6 repelling beads joined by 9 springs into a Möbius ladder with 3 rungs

Classical beads a to f move in three dimensions. Each of the springs ab, ad, af, bc, be, cd, cf, de, ef has the energy r²/2, and each of the 15 pairs of beads adds 1/r², r being their distance. Springs can cross. Enclose the lowest energy E₀.

Bounds are rounded outwards (lower ones down, upper ones up), the best c down, and energies in other dimensions up. Unless stated otherwise, gaps come from the printed bounds, and shares of the gap are rounded so that they add up.

For any w > 0, 1/r² ≥ m(w) − wr²/2 with m = √(2w), and equality at w = 2/r⁴. Giving each pair a weight w leaves Σ m(w) plus a quadratic form in the positions, with the matrix Ω = L − L(w), where L is the springs' graph Laplacian and L(w) that of the weights. So Ω ⪰ 0 proves E₀ ≥ Σ m(w).

Equal weights. The degrees are 3, 3, 3, 3, 3, 3, and det(λ − L) = λ(λ − 3)⁴(λ − 6). Its lowest nonzero root, 3, must cover the eigenvalue 6w of L(w), so w = 0.5 and E₀ ≥ 15.00.

Paths. There are 9, 6 pairs at graph distances D = 1, 2. Try w = c/D⁴. By Cauchy–Schwarz a pair's r² is at most D times the sum of r² along a shortest path, so it loads each spring there by c/D³, shared equally among such paths. The loads, divided by c, are
ab ad af bc be cd cf de ef: 1 + (4/3)/8 = 1.1667
Loads up to 1 keep Ω ⪰ 0, so c ≈ 0.8571. The unrounded c gives m ≈ 1.3093, 0.3273 and E₀ ≥ 13.74. Testing Ω directly allows c = 0.9411, for 14.40.

Free weights. E is convex in the Gram matrix of the beads, so its minimum in 5 dimensions is easy to find, and its unrounded distances give the best w, here rounded down.
pairs | D | r | w | m | r in 3D
ab ad af bc be cd cf de ef | 1 | 1.304 | 0.692 | 1.1764 | 1.14–1.68
ac ae bd bf ce df | 2 | 1.597 | 0.307 | 0.7836 | 1.42–1.90
Ω has the diagonal 0.31, 0.31, 0.31, 0.31, 0.31, 0.31, and exact elimination finds only the positive pivots 0.310, 0.004, 0.004, 0.002, 0.002. So E₀ ≥ 15.28. Weights of 14 digits (<0.01 s) give 15.29, and with the best of 150 descents in 3D,
15.29 ≤ E₀ ≤ 15.98.

Relative to the upper bound, the gap is 6.1% with equal weights, 14% with paths, 9.9% with the best c and 4.3% with free weights. The relaxed optimum spans 4 dimensions (numerically), with Σx² = 1.27, 1.27, 1.27, 1.27 along its principal axes. The trial has Σx² = 1.81, 1.81, 1.59. Of the gap, from unrounded values, 16.4% is the quadratic form Ω, and the tangents lose 83.6%, led by the rows of ab (56.1%) and ac (27.5%). The best energies found in 1D (26.09) and in 2D (17.66) obey the same bound.